Beyond T2 with three-electron density matrices: cyanogen (NCCN) with C1–C2 at 2 Å, (6e, 6o)

The model geometry is linear, with these bond lengths in Å: C1–N1, C2–N2 1.15; C1–C2 1.38. From there C1–C2 is set to 2 Å, the pieces moving rigidly. H is the Coulomb Hamiltonian of 6 electrons in the 6 natural orbitals of a ¹Ag CASSCF/cc-pVDZ solution, with 10 inner orbitals (4 ag, 4 b₁u, 1 b₂u, 1 b₃u) kept full. This finite model is defined by its integrals in double precision, and its lower bounds say nothing about the continuum.

Orbitals (D2h labels; main atomic weights):
1 (b₂g), 2 (b₃g): π(C–N); N 2p 56%, C 2p 44%
3 (ag): σ(C1–C2); C 2p 60%, C 2s 38%
4 (b₁u): σ*(C1–C2); C 2s 49%, C 2p 47%
5 (b₂g), 6 (b₃g): π*(C–N, C–C); C 2p 56%, N 2p 44%

The determinant Φ with occupations |222000⟩ lies at −184.4704 hartree. E is H's lowest singlet eigenvalue, in millihartree (mEh) from there, and −E will be called the correlation energy. How much of the gap that the two-electron conditions leave do the four three-electron conditions close, and which of them matter?

Energy bounds are rounded outwards (lower ones down, upper ones up). The gaps and percentages that follow come from the printed numbers.

⟨H⟩ is linear in the one- and two-electron density matrices (the moments), so its minimum under conditions that every state obeys is a lower bound, here certified in interval arithmetic. The minimizing moments are called the optimum. With annihilators a, occupations n = a†a and their total N, ⟨B†B⟩ ≥ 0 for any linear combination B of monomials aa (D), a†a† (Q) or a†a (G). For aaa (T1) or a†aa (T2), the three-electron terms cancel in ⟨B†B + BB†⟩ ≥ 0. The moments are spin-invariant, and obey the sum rules ⟨X(N − 6)⟩ = ⟨XS_z⟩ = 0 for X = 1 or a†a.

Full CI (36 ¹Ag functions) gives a state Ψ with the leading weights |222000⟩ 0.943, |220200⟩ 0.041, |112011⟩ 0.0072, |022020⟩ 0.0038, |202002⟩ 0.0038, |110211⟩ 0.00031. Ψ proves E ≤ −59.7287 and is numerically exact, so a lower bound's gap to that is its own slack. With two-electron moments alone:
conditions | E ≥ | gap | gap over −E | seconds
DQG | −60.384 | 0.6553 | 1.1% | 0.04
DQG+T1 | −59.978 | 0.2493 | 0.42% | 0.07
DQG+T1+T2 | −59.7841 | 0.0554 | 0.093% | 0.2

T1 and T2 each ask only that a sum of two squares be positive. With three-electron moments as further unknowns, each square can be held positive alone: ⟨B†B⟩ ≥ 0 for B of type aaa (D3) and a†a†a† (Q3), which add up to T1, and a†aa (E3) and a†a†a (F3), which add up to T2. The sum rules, now also with X = a†a†aa, tie the 20 electron triples to the 15 pairs. The unknowns grow from 93 to 523, and the new conditions are matrices of these sizes, by spatial symmetry.
operators | ag | b₁g | b₂g | b₃g | au | b₁u | b₂u | b₃u
D3, Q3, spin 1/2 | 9 | 8 | 14 | 14 | 8 | 9 | 4 | 4
D3, Q3, spin 3/2 | 2 | 4 | 2 | 2 | 4 | 2 | 2 | 2
E3, F3, spin 1/2 | 28 | 24 | 44 | 44 | 24 | 28 | 12 | 12
E3, F3, spin 3/2 | 11 | 12 | 16 | 16 | 12 | 11 | 6 | 6

Each line below adds some of them to DQG+T1+T2. An eigenvalue is the least value of a condition's mean square over B with coefficients of norm 1, and the last column has those below −10⁻⁵ of the conditions left out, at the optimum found. That optimum is uncertified. Its three-electron moments do not enter ⟨H⟩ and need not be unique, so one violated inequality can sometimes be mended at no cost, even where the whole condition cannot.
added | E ≥ | gap over −E | share of the DQG+T1+T2 gap closed | seconds | eigenvalues
D3 and Q3 | −59.7840 | 0.093% | 0.2% | 0.4 | E3 −0.0012, F3 −0.0012
E3 | −59.7313 | 0.0044% | 95% | 0.5 | Q3 −0.00014, F3 −0.00025
F3 | −59.7344 | 0.0095% | 90% | 0.5 | D3 −0.00023, E3 −0.00040
E3 and F3 | −59.7291 | 0.00067% | 99.3% | 0.5 | –
all four | −59.7290 | 0.00050% | 99.5% | 0.6 | –

With D3 and Q3, the optimum violates E3, for example on orbitals 1, 2 [π(C–N)], 3 [σ(C1–C2)] and 5, 6 [π*(C–N, C–C)]. Take B₁ = a†₃↓a₃↑a₁↑ and B₂ = a†₂↓a₆↑a₅↑.
rounded mean of | Ψ | optimum
B₁†B₁ = n₁↑n₃↑(1−n₃↓) = n₁↑n₃↑ − n₁↑n₃↑n₃↓ | 0.00000 | 0.00001
B₂†B₂ = (1−n₂↓)n₅↑n₆↑ | 0.00009 | −0.00001
B₁†B₂ = a†₁↑a†₃↑a₃↓a†₂↓a₆↑a₅↑ = a†₁↑a†₂↓a†₃↑a₆↑a₅↑a₃↓ | 0.00000 | 0.00016
The last column's −0.00001 for B₂ is already impossible, and the cross term makes it worse. For B = B₁ − B₂, ⟨B†B⟩ = 0.00001 − 0.00001 − 2×0.00016 = −0.00032, against 0.00009 in Ψ. T2 lets this pass, because the optimum's ⟨BB†⟩ is about 0.98, which makes up for it. Imposing this 2×2 block alone gains next to nothing.

With E3, the optimum violates F3, for example on orbitals 1, 2 [π(C–N)], 3 [σ(C1–C2)], 4 [σ*(C1–C2)] and 5, 6 [π*(C–N, C–C)]. Take B₁ = n₂↓a†₅↑, B₂ = a†₄↑a†₄↓a₁↓, B₃ = a†₃↑a†₃↓a₁↓ and B₄ = a†₁↑a†₂↓a₆↓.
rounded mean of | Ψ | optimum
B₁†B₁ = n₂↓(1−n₅↑) = n₂↓ − n₂↓n₅↑ | 0.98652 | 0.98652
B₂†B₂ = n₁↓(1−n₄↑)(1−n₄↓) | 0.95061 | 0.95060
B₃†B₃ = n₁↓(1−n₃↑)(1−n₃↓) | 0.04136 | 0.04137
B₄†B₄ = (1−n₁↑)(1−n₂↓)n₆↓ | 0.00229 | 0.00229
B₁†B₂ = n₂↓a†₄↑a†₄↓a₅↑a₁↓ | −0.00007 | −0.00007
B₁†B₃ = n₂↓a†₃↑a†₃↓a₅↑a₁↓ | −0.00002 | −0.00002
B₁†B₄ = −a†₂↓a₅↑a₂↓a†₁↑a†₂↓a₆↓ = −a†₁↑a†₂↓a₆↓a₅↑ | −0.04696 | −0.04696
B₂†B₃ = n₁↓a†₃↑a†₃↓a₄↓a₄↑ | −0.19808 | −0.19810
B₂†B₄ = a†₁↓a₄↓a₄↑a†₁↑a†₂↓a₆↓ = −a†₁↑a†₁↓a†₂↓a₆↓a₄↓a₄↑ | −0.00195 | −0.00192
B₃†B₄ = a†₁↓a₃↓a₃↑a†₁↑a†₂↓a₆↓ = −a†₁↑a†₁↓a†₂↓a₆↓a₃↓a₃↑ | 0.00042 | 0.00027
For B = B₁ + 4B₂ + 19B₃ + 22B₄, the last column gives ⟨B†B⟩ = 0.98652 + 16×0.95060 + 361×0.04137 + 484×0.00229 − 8×0.00007 − 38×0.00002 − 44×0.04696 − 152×0.19810 − 176×0.00192 + 836×0.00027 = −0.05191, against 0.06780 in Ψ. T2 lets this pass, because the optimum's ⟨BB†⟩ is about 480, which makes up for it. Imposing this 4×4 block alone gains next to nothing.

With F3, the optimum violates E3, for example on orbitals 1, 2 [π(C–N)], 3 [σ(C1–C2)], 4 [σ*(C1–C2)] and 5, 6 [π*(C–N, C–C)]. Take B₁ = a†₅↓a₃↓a₃↑, B₂ = a†₅↓a₄↓a₄↑, B₃ = a†₂↑a₆↑a₅↑ and B₄ = a†₁↓a₆↓a₆↑.
rounded mean of | Ψ | optimum
B₁†B₁ = n₃↑n₃↓(1−n₅↓) = n₃↑n₃↓ − n₃↑n₃↓n₅↓ | 0.95082 | 0.95081
B₂†B₂ = n₄↑n₄↓(1−n₅↓) | 0.04157 | 0.04158
B₃†B₃ = (1−n₂↑)n₅↑n₆↑ | 0.00154 | 0.00155
B₄†B₄ = (1−n₁↓)n₆↑n₆↓ | 0.00014 | 0.00014
B₁†B₂ = (1−n₅↓)a†₃↑a†₃↓a₄↓a₄↑ | −0.19808 | −0.19810
B₁†B₃ = a†₃↑a†₃↓a₅↓a†₂↑a₆↑a₅↑ = a†₂↑a†₃↑a†₃↓a₆↑a₅↓a₅↑ | −0.00058 | −0.00058
B₁†B₄ = a†₃↑a†₃↓a₅↓a†₁↓a₆↓a₆↑ = −a†₁↓a†₃↑a†₃↓a₆↓a₆↑a₅↓ | −0.00058 | −0.00058
B₂†B₃ = a†₄↑a†₄↓a₅↓a†₂↑a₆↑a₅↑ = a†₂↑a†₄↑a†₄↓a₆↑a₅↓a₅↑ | 0.00012 | −0.00012
B₂†B₄ = a†₄↑a†₄↓a₅↓a†₁↓a₆↓a₆↑ = −a†₁↓a†₄↑a†₄↓a₆↓a₆↑a₅↓ | 0.00012 | −0.00012
B₃†B₄ = n₆↑a†₁↓a†₅↑a₆↓a₂↑ | −0.00027 | −0.00027
For B = B₁ + 5B₂ + 2B₃ + 7B₄, the last column gives ⟨B†B⟩ = 0.95081 + 25×0.04158 + 4×0.00155 + 49×0.00014 − 10×0.19810 − 4×0.00058 − 14×0.00058 − 20×0.00012 − 70×0.00012 − 28×0.00027 = −0.00643, against 0.01509 in Ψ. T2 lets this pass, because the optimum's ⟨BB†⟩ is about 52, which makes up for it. Imposing this 4×4 block alone gives E ≥ −59.7342, closing 3.5% of the gap of that rung.

The optima can be compared with Ψ. In this selection, n with no arrow counts both spins, and S is an orbital's spin.
rounded mean of | Ψ | all four | DQG+T1+T2 | DQG
n₁, n₂ | 1.984 | 1.984 | 1.984 | 1.984
n₃ | 1.917 | 1.917 | 1.917 | 1.916
n₄ | 0.084 | 0.084 | 0.084 | 0.084
n₅, n₆ | 0.016 | 0.016 | 0.016 | 0.016
a†₄↑a†₄↓a₃↓a₃↑ | −0.200 | −0.200 | −0.200 | −0.199
a†₅↑a†₅↓a₁↓a₁↑ | −0.063 | −0.063 | −0.063 | −0.064
a†₄↑a†₄↓a₁↓a₁↑ | −0.012 | −0.012 | −0.012 | −0.018
S₁·S₅ | −0.005 | −0.005 | −0.005 | −0.005

So −59.7290 ≤ E ≤ −59.7287. The three-electron conditions close the gap to 0.0003 mEh, for 3.0 times the run time.